The order of levels in a sextic potential in three dimensions

A particle in three dimensions has H = −∇² + V with V = 4r⁶ − 4r⁴ + 4r² (ħ²/2m = 1). Let E(n, ℓ) be the level with n radial nodes and angular momentum ℓ ≥ 0. Place E(1, 1) among the nodeless levels E(0, ℓ).

Bounds are rounded outwards (lower ones down, upper ones up). Percentages come from the rounded numbers as printed.

Sector ℓ = 1. Writing ψ = rYf(r), with Y a spherical harmonic, makes f a radial function in 5 dimensions, with ∇²f = f″ + 4f′/r and weight r⁴. Let ξ = P exp(−∫W dr) have one node. States that vanish at ξ's node form a subspace of codimension one, on which Barta's argument works on each side, so E(1, 1) ≥ inf U with U = Hξ/ξ = V + div W − W² + (2WP′ − ∇²P)/P and div W = W′ + 4W/r. W is chosen to cancel the pole, and primes mean d/dr. Take P = r² − 2/3 and W = 15r/4. Then
  2WP′ − ∇²P = 15r² − 10 = 15(r² − 2/3)
  V + div W − W² = 4r⁶ − 4r⁴ − 161r²/16 + 75/4
  U = 4r⁶ − 4r⁴ − 161r²/16 + 135/4
  U − 181/8 = 4r⁶ − 4r⁴ − 161r²/16 + 89/8 = 4r²(r² − 5/4)² + 6(r² − 87/64)² + 77/2048 ≥ 0
so E(1, 1) ≥ 181/8 > 22.62.

Take φ = √r·e^(−5r²/2) and the orthogonal χ = (r² − 3/5)φ. Matrix elements are taken as (g, Hh) = ∫(g′h′ + Vgh). Averaging over the normalized φ², ⟨rⁿ⁺²⟩/⟨rⁿ⟩ = (n + 6)/10, so ⟨1/r²⟩ = 5/2, ⟨r²⟩ = 3/5, ⟨r⁴⟩ = 12/25, ⟨r⁶⟩ = 12/25, ⟨r⁸⟩ = 72/125 and ⟨r¹⁰⟩ = 504/625. Then
  (φ, Hφ) = ⟨4r⁶ − 4r⁴ + 29r² − 5 + 1/(4r²)⟩ = 48/25 − 48/25 + 87/5 − 5 + 5/8 = 521/40
  (φ, Hχ) = ⟨4r⁸ − 32r⁶/5 + 157r⁴/5 − 162r²/5 + 17/4 − 3/(20r²)⟩ = 288/125 − 384/125 + 1884/125 − 486/25 + 17/4 − 3/8 = −1261/1000
  (χ, Hχ) = ⟨4r¹⁰ − 44r⁸/5 + 881r⁶/25 − 1531r⁴/25 + 3469r²/100 − 33/10 + 9/(100r²)⟩ = 2016/625 − 3168/625 + 10572/625 − 18372/625 + 10407/500 − 33/10 + 9/40 = 17079/5000
  ‖χ‖² = ⟨r⁴ − 6r²/5 + 9/25⟩ = 12/25 − 18/25 + 9/25 = 3/25
The Ritz values solve (E − 521/40)(E − 5693/200) = 1590121/120000, so E(0, 1) ≤ 4149/200 − √((193/25)² + 1590121/120000) < 12.21 and E(1, 1) ≤ 4149/200 + √((193/25)² + 1590121/120000) < 29.29.

Sector ℓ = 2, where ψ = r²f(r) times a harmonic and the weight is r⁶. The state f = e^(−ar²/2) has ⟨rⁿ⁺²⟩/⟨rⁿ⟩ = (n + 7)/(2a), and kinetic energy 7a/2. So ⟨H⟩ = 7a/2 + 693/(2a³) − 63/a² + 14/a, which has a minimum near a = 3.84, and a = 4 gives E(0, 2) ≤ 14 + 693/128 − 63/16 + 7/2 = 2429/128 < 18.98.

Sector ℓ = 4, where ψ = r⁴f(r) times a harmonic and the weight is r¹⁰. Here H ≥ inf U with U = V + div W − W² and div W = W′ + 10W/r. For W = 4r,
  div W = 44 and W² = 16r²
  U = 4r⁶ − 4r⁴ − 12r² + 44
  U − 151/5 = 4r⁶ − 4r⁴ − 12r² + 69/5 = 4r²(r² − 3/2)² + 8(r² − 21/16)² + 3/160 ≥ 0
so E(0, 4) ≥ 151/5 = 30.2.

So E(0, 2) < E(1, 1) < E(0, 4), with 22.62 ≤ E(1, 1) ≤ 29.29, a width of 40% of its numerical height above E(0, 1). These bounds don't place E(0, 3). Numerically (uncertified), E(1, 1) ≈ 28.592, E(0, 1) ≈ 12.065, E(0, 2) ≈ 18.455, E(0, 3) ≈ 25.672 and E(0, 4) ≈ 33.656.